A sum of squares for spinless fermions on a graph of five sites and seven bonds

The c are fermion operators, and n = c†c. There are N particles. Enclose the lowest eigenvalue E₀ of
  (a) H = 2n₁n₂ + 2n₁n₃ + 4n₁n₄ + 2n₂n₃ + 4n₂n₄ + 4n₃n₄ + 4n₄n₅ − (c†₁c₂ + c†₁c₃ + c†₁c₄ + c†₂c₃ + c†₂c₄ + c†₃c₄ + c†₄c₅ + h.c.); N = 2
  (b) H = 2n₁n₂ + 2n₁n₃ + n₁n₄ + 2n₂n₃ + n₂n₄ + n₃n₄ + 2n₄n₅ + (c†₁c₂ + c†₁c₃ − c†₁c₄ + c†₂c₃ − c†₂c₄ − c†₃c₄ − c†₄c₅ + h.c.); N = 2

Bounds are rounded outwards (lower ones down, upper ones up). Unless stated otherwise, percentages come from the rounded numbers as printed.

(a) The aim is to write the energy as a constant plus squares A†A, whose means cannot be negative. H is unchanged by complex conjugation and the site permutations (1 2 3) and (1 2). Average the ground state over the group that these generate, and write ≃ between operators that then have equal means. Then H ≃ −6c†₁c₂ − 6c†₁c₄ − 2c†₄c₅ + 6n₁n₂ + 12n₁n₄ + 4n₄n₅. Take
  A₁ = 3n₄c₁ + 3n₄c₃ + 2n₄c₅
    A₁†A₁ = 9n₁n₄ + 9n₃n₄ + 4n₄n₅ + (9n₄c†₁c₃ + 6n₄c†₁c₅ + 6n₄c†₃c₅ + h.c.) ≃ 18n₁n₄ + 4n₄n₅ + 18n₄c†₁c₂ + 24n₄c†₁c₅
  A₂ = n₄c₁ − n₄c₂
    A₂†A₂ = n₁n₄ + n₂n₄ − (n₄c†₁c₂ + h.c.) ≃ 2n₁n₄ − 2n₄c†₁c₂
  A₃ = 5c†₁ + 5c†₂ + 5c†₃ + 6c†₄ − n₄c†₂ − 2n₄c†₃ + 6n₄c†₅ − 2n₅c†₄
    A₃†A₃ = 111 − 25n₁ − 25n₂ − 25n₃ − 25n₄ − 20n₅ + 9n₂n₄ + 16n₃n₄ − 16n₄n₅ − (25c†₁c₂ + 25c†₁c₃ + 30c†₁c₄ + 25c†₂c₃ + 24c†₂c₄ + 18c†₃c₄ + 24c†₄c₅ − 5n₄c†₁c₂ − 10n₄c†₁c₃ + 30n₄c†₁c₅ − 13n₄c†₂c₃ + 24n₄c†₂c₅ + 18n₄c†₃c₅ − 10n₅c†₁c₄ − 8n₅c†₂c₄ − 6n₅c†₃c₄ + h.c.) ≃ 111 − 75n₁ − 25n₄ − 20n₅ − 150c†₁c₂ − 144c†₁c₄ − 48c†₄c₅ + 25n₁n₄ − 16n₄n₅ + 56n₄c†₁c₂ − 144n₄c†₁c₅ + 48n₅c†₁c₄
  A₄ = c†₄c₁ + c†₄c₃ − 4n₄n₅
    A₄†A₄ = n₁ + n₃ − n₁n₄ − n₃n₄ + 16n₄n₅ + (c†₁c₃ − n₄c†₁c₃ − 4n₅c†₁c₄ − 4n₅c†₃c₄ + h.c.) ≃ 2n₁ + 2c†₁c₂ − 2n₁n₄ + 16n₄n₅ − 2n₄c†₁c₂ − 16n₅c†₁c₄
  (Σn − 2) ≃ −2 + 3n₁ + n₄ + n₅, whose mean is 0
Let W = 6A₁†A₁ + 79A₂†A₂ + A₃†A₃ + 3A₄†A₄ + 23(Σn − 2), and compare it with the energy term by term:
operator | coefficient in W | in 24H
c†₁c₂ | −150 + 3·2 = −144 | −144
c†₁c₄ | −144 | −144
c†₄c₅ | −48 | −48
n₁n₂ | 0 | 144
n₁n₄ | 6·18 + 79·2 + 25 + 3·(−2) = 285 | 288
n₄n₅ | 6·4 − 16 + 3·16 = 56 | 96
n₄c†₁c₂ | 6·18 + 79·(−2) + 56 + 3·(−2) = 0 | 0
n₄c†₁c₅ | 6·24 − 144 = 0 | 0
n₁ | −75 + 3·2 + 23·3 = 0 | 0
n₅c†₁c₄ | 48 + 3·(−16) = 0 | 0
n₄ | −25 + 23 = −2 | 0
n₅ | −20 + 23 = 3 | 0
1 | 111 + 23·(−2) = 65 | 0
So 24H ≃ W − 65 + 2n₄ − 3n₅ + 144n₁n₂ + 3n₁n₄ + 40n₄n₅. As ⟨W⟩ ≥ 0 and products of n's have means in [0, 1] and the other terms in [−½, ½], E₀ ≥ (−65 − 3)/24 = −17/6 ≥ −2.8334.

For an upper bound, take the state (unnormalized; a ket lists its sites' occupations, and its own creation operators stand in the order of those sites):
  |10010⟩ + 4|10001⟩ + |01010⟩ + 4|01001⟩ + |00110⟩ + 4|00101⟩ + 2|00011⟩ on sites 1, 2, 3, 4 and 5, with ⟨c†₁c₂⟩ = ⟨c†₁c₃⟩ = ⟨c†₂c₃⟩ = 17/55, ⟨c†₁c₄⟩ = ⟨c†₂c₄⟩ = ⟨c†₃c₄⟩ = 8/55, ⟨c†₄c₅⟩ = 12/55, ⟨n₁n₂⟩ = ⟨n₁n₃⟩ = ⟨n₂n₃⟩ = 0, ⟨n₁n₄⟩ = ⟨n₂n₄⟩ = ⟨n₃n₄⟩ = 1/55, ⟨n₄n₅⟩ = 4/55
This gives −6·(17/55) − 6·(8/55) − 2·(12/55) = −174/55 from the hopping and 12·(1/55) + 4·(4/55) = 28/55 from the interaction. So ⟨H⟩ = −146/55 ≤ −2.6545.

Hence −2.8334 ≤ E₀ ≤ −2.6545, a gap of 5.7% of the energy that the trial state gains by hopping (3.164). Numerically (uncertified) E₀ ≈ −2.6645, so the lower bound has 94% of the slack. Of the unrounded lower bound's slack in the ground state, in shares rounded to add up, the squares in turn hold 7%, 0%, 23%, 1%, and the leftover terms 69%.

(b) Average as before. Then H ≃ 6c†₁c₂ − 6c†₁c₄ − 2c†₄c₅ + 6n₁n₂ + 3n₁n₄ + 2n₄n₅. Take
  A₁ = 5c†₄ − 2n₁c†₄ − 3n₂c†₄ − 3n₃c†₄ + 2n₄c†₅
    A₁†A₁ = 25 − 16n₁ − 21n₂ − 21n₃ − 21n₄ + 12n₁n₂ + 12n₁n₃ + 16n₁n₄ + 18n₂n₃ + 21n₂n₄ + 21n₃n₄ − 4n₄n₅ − 12n₁n₂n₄ − 12n₁n₃n₄ − 18n₂n₃n₄ − (10c†₄c₅ − 4n₁c†₄c₅ − 6n₂c†₄c₅ − 6n₃c†₄c₅ + h.c.) ≃ 25 − 58n₁ − 21n₄ − 20c†₄c₅ + 42n₁n₂ + 58n₁n₄ − 4n₄n₅ + 32n₁c†₄c₅ − 42n₁n₂n₄
  A₂ = 3n₄ − 4c†₄c₅ + 4n₁n₄
    A₂†A₂ = 9n₄ + 16n₅ + 40n₁n₄ − 16n₄n₅ − (12c†₄c₅ + 16n₁c†₄c₅ + h.c.) ≃ 9n₄ + 16n₅ − 24c†₄c₅ + 40n₁n₄ − 16n₄n₅ − 32n₁c†₄c₅
  A₃ = 6n₁ + 6c†₁c₂ + 6c†₁c₃ − 5c†₁c₄ + 6n₁n₂
    A₃†A₃ = 36n₁ + 36n₂ + 36n₃ + 25n₄ + 72n₁n₂ − 36n₁n₃ − 25n₁n₄ + (36c†₁c₂ + 36c†₁c₃ − 30c†₁c₄ + 36c†₂c₃ − 30c†₂c₄ − 30c†₃c₄ − 36n₁c†₂c₃ + 30n₁c†₂c₄ + 30n₁c†₃c₄ + 36n₂c†₁c₃ − 30n₂c†₁c₄ + h.c.) ≃ 108n₁ + 25n₄ + 216c†₁c₂ − 180c†₁c₄ + 36n₁n₂ − 25n₁n₄ + 60n₁c†₂c₄
  A₄ = 3 − 3n₄ − 2n₅ − 3c†₂c₄ + c†₄c₁ + 5n₁n₂ − 4n₄n₅
    A₄†A₄ = 9 + n₁ − 8n₅ + 55n₁n₂ − n₁n₄ − 9n₂n₄ + 44n₄n₅ − 30n₁n₂n₄ − 20n₁n₂n₅ − 40n₁n₂n₄n₅ − (9c†₂c₄ + 15n₁c†₂c₄ + 6n₅c†₁c₄ − 6n₅c†₂c₄ + h.c.) ≃ 9 + n₁ − 8n₅ − 18c†₁c₄ + 55n₁n₂ − 10n₁n₄ + 44n₄n₅ − 30n₁c†₂c₄ − 30n₁n₂n₄ − 20n₁n₂n₅ − 40n₁n₂n₄n₅
  (Σn − 2) ≃ −2 + 3n₁ + n₄ + n₅, whose mean is 0
Let W = 3A₁†A₁ + 3A₂†A₂ + 2A₃†A₃ + 4A₄†A₄ − 16(Σn − 2):
operator | in W | in 72H
c†₁c₂ | 2·216 = 432 | 432
c†₁c₄ | 2·(−180) + 4·(−18) = −432 | −432
c†₄c₅ | 3·(−20) + 3·(−24) = −132 | −144
n₁n₂ | 3·42 + 2·36 + 4·55 = 418 | 432
n₁n₄ | 3·58 + 3·40 + 2·(−25) + 4·(−10) = 204 | 216
n₄n₅ | 3·(−4) + 3·(−16) + 4·44 = 116 | 144
n₄ | 3·(−21) + 3·9 + 2·25 − 16 = −2 | 0
n₁ | 3·(−58) + 2·108 + 4 − 16·3 = −2 | 0
n₁n₂n₄ | 3·(−42) + 4·(−30) = −246 | 0
n₁c†₄c₅ | 3·32 + 3·(−32) = 0 | 0
n₅ | 3·16 + 4·(−8) − 16 = 0 | 0
n₁c†₂c₄ | 2·60 + 4·(−30) = 0 | 0
n₁n₂n₅ | 4·(−20) = −80 | 0
n₁n₂n₄n₅ | 4·(−40) = −160 | 0
1 | 3·25 + 4·9 − 16·(−2) = 143 | 0
So 72H ≃ W − 143 + 2n₁ + 2n₄ − 12c†₄c₅ + 14n₁n₂ + 12n₁n₄ + 28n₄n₅ + 246n₁n₂n₄ + 80n₁n₂n₅ + 160n₁n₂n₄n₅. Thus E₀ ≥ (−143 − 6)/72 = −149/72 ≥ −2.0695.

For an upper bound, take the state:
  2|11000⟩ + |10100⟩ + 5|10010⟩ + 6|10001⟩ − 3|01010⟩ − 4|01001⟩ − 2|00110⟩ − 2|00101⟩ on sites 1, 2, 3, 4 and 5, with ⟨c†₁c₂⟩ = −13/33, ⟨c†₁c₃⟩ = −2/9, ⟨c†₁c₄⟩ = 8/99, ⟨c†₂c₃⟩ = 16/99, ⟨c†₂c₄⟩ = 10/99, ⟨c†₃c₄⟩ = 5/99, ⟨c†₄c₅⟩ = 46/99, ⟨n₁n₂⟩ = ⟨n₃n₄⟩ = 4/99, ⟨n₁n₃⟩ = 1/99, ⟨n₁n₄⟩ = 25/99, ⟨n₂n₃⟩ = ⟨n₄n₅⟩ = 0, ⟨n₂n₄⟩ = 1/11
This gives 2·(−13/33) + 2·(−2/9) − 2·(8/99) + 2·(16/99) − 2·(10/99) − 2·(5/99) − 2·(46/99) = −76/33 from the hopping and 3·(4/99) + 2·(1/99) + 25/99 + 1/11 = 16/33 from the interaction. So ⟨H⟩ = −20/11 ≤ −1.8181.

Hence −2.0695 ≤ E₀ ≤ −1.8181, a gap of 11% of the energy that the trial state gains by hopping (2.303). Numerically E₀ ≈ −1.8284, so the lower bound has 96% of the slack. The squares hold 7%, 25%, 5%, 42%, and the leftover terms 21%.